Closed-walk bounds for the Γ-matrix Kitaev model on a modulated diamond lattice, K = (3, 2, 1)

Spins 3/2, each with five anticommuting Hermitian matrices Γ that square to 1, sit on an infinite diamond lattice with a periodic pattern of couplings. Its 3D cell has eight sites (A1 to A4, B1 to B4), and A3(0,0,1) is A3 shifted by (0,0,1) cells. Each cell's 16 bonds form three symmetry classes:
class 1, K₁ = 3: A1–A2, A1–A3(0,0,1), A2–A4, A3–A4 (making chains)
class 2, K₂ = 2: A1–B1, A1–B4(0,−1,1), A2–B2(−1,0,0), A2–B3(−1,0,1), A3–B2, A3–B3, A4–B1(0,1,0), A4–B4 (making chains)
class 3, K₃ = 1: B1–B2, B1–B3(0,−1,1), B2–B4(1,−1,0), B3–B4(1,0,0) (making chains)
A site uses a different Γ for each of its bonds in H = Σ K ΓᵢΓⱼ. Bound the ground-state energy per site, e, without assuming a flux sector.

Bounds are rounded outwards (lower ones down, upper ones up). Gaps come from the printed bounds.

Kitaev's mapping turns H into free Majorana fermions with conserved bond signs uᵢⱼ = −uⱼᵢ = ±1. For the best signs, e = −⟨|ε|⟩/2, averaged over the eigenvalues ε of Mᵢⱼ = iKuᵢⱼ. Row sums show |ε| ≤ 10. The moments μₙ = ⟨εⁿ⟩ count closed walks, and odd loops cancel against their reverses. Let w₁, w₂, w₃ be the mean product of iu around these loops, from −1 (π flux) to 1:
w₁: A1–A2–A4–A3–B2–B1, four hexagons a cell
w₂: A1–A2–B2(−1,0,0)–B4(0,−1,0)–A4(0,−1,0)–B1, eight hexagons a cell
w₃: A3–A4–B1(0,1,0)–B2(0,1,0)–B4(1,0,0)–B3, four hexagons a cell
With ΣK² = 26 at A1 and 10 at B1,
  μ₂ = 18
  μ₄ = 662
  μ₆ = 28932 + 648w₁ + 576w₂ + 72w₃
  μ₈ = 1358118 + 76032w₁ + 62976w₂ + 6912w₃ + 15104v
where −1 ≤ v ≤ 1 averages the 24 further loops a cell that 8 steps can trace.

Cauchy–Schwarz gives e ≥ −√μ₂/2 ≥ −2.1214. An even polynomial that touches t = |ε| from above at 3 and 7 uses more:
  53361 + 9223t² − 137t⁴ + t⁶ − 42000t = (t − 3)²(t − 7)²(121 + 20t + t²) ≥ 0.
Averaging gives 42000⟨|ε|⟩ ≤ 157613 + 648w₁ + 576w₂ + 72w₃, which is at most 158909, at w₁ = 1, w₂ = 1 and w₃ = 1. So e ≥ −158909/84000 > −1.8918.

For a trial sector, take u = 1 along each bond as listed, but −1 on B1–B3(0,−1,1) and B2–B4(1,−1,0), repeated in every cell. Then w₁ = 1, w₂ = 1 and w₃ = 1, and this sector has μ₄ = 662 and μ₆ = 30228. Hölder's inequality gives e ≤ −√(μ₂³/μ₄)/2 ≤ −1.4840, and polynomials under |ε| of degree 8, 12 and 32 give −1.6713, −1.7421 and −1.8072. An uncertified band sum is −1.8170.

Any even polynomial above |ε| on [0, 10] bounds e from below once every loop is given its worst flux. A linear program picks one of each degree, and Sturm's theorem checks it. The last two columns describe the uncertified optimum, and like the gap they use the loop relations.
degree | loop types | e ≥ | with loop relations | relative gap to −1.8072 | touches at t | w₁, w₂, w₃
2 | 0 | −2.1214 | −2.1214 | 17% | 4.2 | –
4 | 0 | −2.0129 | −2.0129 | 11% | 3.7, 10.0 | –
6 | 3 | −1.8860 | −1.8860 | 4.4% | 2.6, 6.9 | 1, 1, 1
8 | 9 | −1.8766 | −1.8711 | 3.5% | 2.4, 6.6, 10.0 | 1, 1, 1
10 | 37 | −1.8609 | −1.8463 | 2.2% | 2.0, 5.4, 7.6 | 1, 1, 1
12 | 155 | −1.8607 | −1.8418 | 1.9% | 1.9, 5.1, 7.4, 10.0 | 1, 1, 1
The 3692 loop relations at degree 12 are among the linear inequalities that follow when two loops' signs fix that of a third.

The best lower bound is the table's entry for degree 12 with loop relations, from a separate polynomial that isn't printed. So −1.8418 ≤ e ≤ −1.8072. The 0.0346 between the bounds is too wide for this energy argument to fix the sign of w₁, w₂ or w₃.